A strict-correlation bound on the ground state of four electrons hopping on 10 sites of a triangular lattice

A finite lattice model has four spin-polarized electrons, at most one per site. Along two unit vectors at 60°, the sites are A (1,0), B (2,0), C (3,0), D (0,1), E (1,1), F (2,1), G (3,1), H (0,2), J (1,2), K (2,2):

   A B C
  D E F G
   H J K

The Coulomb pair energy 36/r is rounded to w = 36, 21, 18, 14, 12 at squared distances r² = 1, 3, 4, 7, 9. A trap 7r² around E gives the rounded site energies v = A 7, B 7, C 21, D 7, E 0, F 7, G 28, H 7, J 7, K 21. With n_i counting the particles on site i, the Hamiltonian is Ĥ = T + Σ v_i n_i + W, where W is the total repulsion and T hops with amplitude −t = −15 along the bonds AB, AD, AE, BC, BE, BF, CF, CG, DE, DH, EF, EH, EJ, FG, FJ, FK, GK, HJ, JK. E₀ is its lowest eigenvalue.

Bounds are rounded outwards (lower ones down, upper ones up). Gaps come from the printed numbers.

The pair energies are
   B  C  D  E  F  G  H  J  K
A 36 18 36 36 21 14 21 18 14
B    36 21 36 36 21 18 21 18
C       14 21 36 36 14 18 21
D          36 18 12 36 21 14
E             36 18 36 36 21
F                36 21 36 36
G                   14 21 36
H                      36 18
J                         36

Upper bounds. Without hopping, the best configuration (list of occupied sites) is ACHK, with repulsion 18 + 21 + 14 + 14 + 21 + 18 = 106 and site energy 56, so E₀ ≤ 162. A trial vector from diagonalizing 210 states gives E₀ ≤ 65.57, with ⟨n⟩ = A 0.35, B 0.53, C 0.27, D 0.69, E 0.26, F 0.26, G 0.50, H 0.35, J 0.53, K 0.27 (rounding makes them total 4.01). Gaps are relative to the 96.43 that hopping gains.

Lower bounds. For any potential u, Ĥ = (T + Σ (v_i + u_i) n_i) + (W − Σ u_i n_i). The first part describes free fermions, and is at least the sum of its lowest filled levels, which are rounded down here. The second is classical, and is at least its minimum over the 210 configurations.
1. Take u = 0. The filled levels sum to −54.48 − 22.22 − 11.82 + 10.14 = −78.38. The classical minimum is 106, at ACHK. So E₀ ≥ 27.62 (gap 39%).
2. Take u = −v, which leaves bare hopping. The filled levels sum to −61.75 − 34.55 − 21.22 − 2.95 = −120.47. The classical minimum is 106 + 56 = 162, at ACHK. So E₀ ≥ 41.53 (gap 25%).
3. Take the mean field of the trial occupations, Σ_{j≠i} w_ij ⟨n_j⟩, rounded and shifted: u = (17, 14, 14, 1, 44, 38, 0, 17, 14, 14). The filled levels sum to −31.60 − 8.14 + 3.14 + 17.87 = −18.73. The classical minimum is 131 − 89 = 42, at ACEK (tied with CEHK). So E₀ ≥ 23.27 (gap 44%).
4. Maximize over u, which is Kohn–Sham theory with the strictly correlated functional, and round: u = (17.1, 20.6, 4.4, 13.3, 42.4, 29.9, 0, 17.1, 20.6, 4.4). The filled levels sum to −30.96 − 7.56 + 4.90 + 23.00 = −10.62. The classical minimum is 139 − 76.6 = 62.4, at AEGH. So E₀ ≥ 51.78 (gap 14%).

Before u is rounded, mixtures of the free ground states and of the classical minima share one density, A 0.33, B 0.50, C 0.33, D 0.64, E 0.25, F 0.28, G 0.51, H 0.33, J 0.50, K 0.33 (uncertified). The determinant of the filled levels is itself a trial state, with energy at most 67.8. The gap of 13.79 has two sources: the trial vector lies 1.63 above step 4's sum of levels and 12.16 above its classical minimum. Eight of the vector's likeliest configurations are
configuration | repulsion W | Σu | W − Σu above its minimum | probability
BDGJ | 21 + 21 + 21 + 12 + 21 + 21 = 117 | 54.5 | 0.1 | 0.088
ADGJ | 36 + 14 + 18 + 12 + 21 + 21 = 122 | 51 | 8.6 | 0.034
BDGH | 21 + 21 + 18 + 12 + 36 + 14 = 122 | 51 | 8.6 | 0.034
BCDJ | 36 + 21 + 21 + 14 + 18 + 21 = 131 | 58.9 | 9.7 | 0.033
BDJK | 21 + 21 + 18 + 21 + 14 + 36 = 131 | 58.9 | 9.7 | 0.033
BDFJ | 21 + 36 + 21 + 18 + 21 + 36 = 153 | 84.4 | 6.2 | 0.025
ACDJ | 18 + 36 + 18 + 14 + 18 + 21 = 125 | 55.4 | 7.2 | 0.024
BDHK | 21 + 18 + 18 + 36 + 14 + 18 = 125 | 55.4 | 7.2 | 0.024

Changing the hopping, with u optimized anew and each gap relative to that hopping's gain:
t | E₀ ≥, with u = 0 | E₀ ≥, best u | E₀ ≤ | gap
1 | 122.7 | 157.76 | 160.81 | 256%
2 | 118.0 | 151.42 | 157.21 | 121%
8 | 80.8 | 107.07 | 118.21 | 25%
15 | 27.6 | 51.78 | 65.57 | 14%
20 | −11.7 | 12.14 | 26.31 | 10%
80 | −491.4 | −467.99 | −452.95 | 2.4%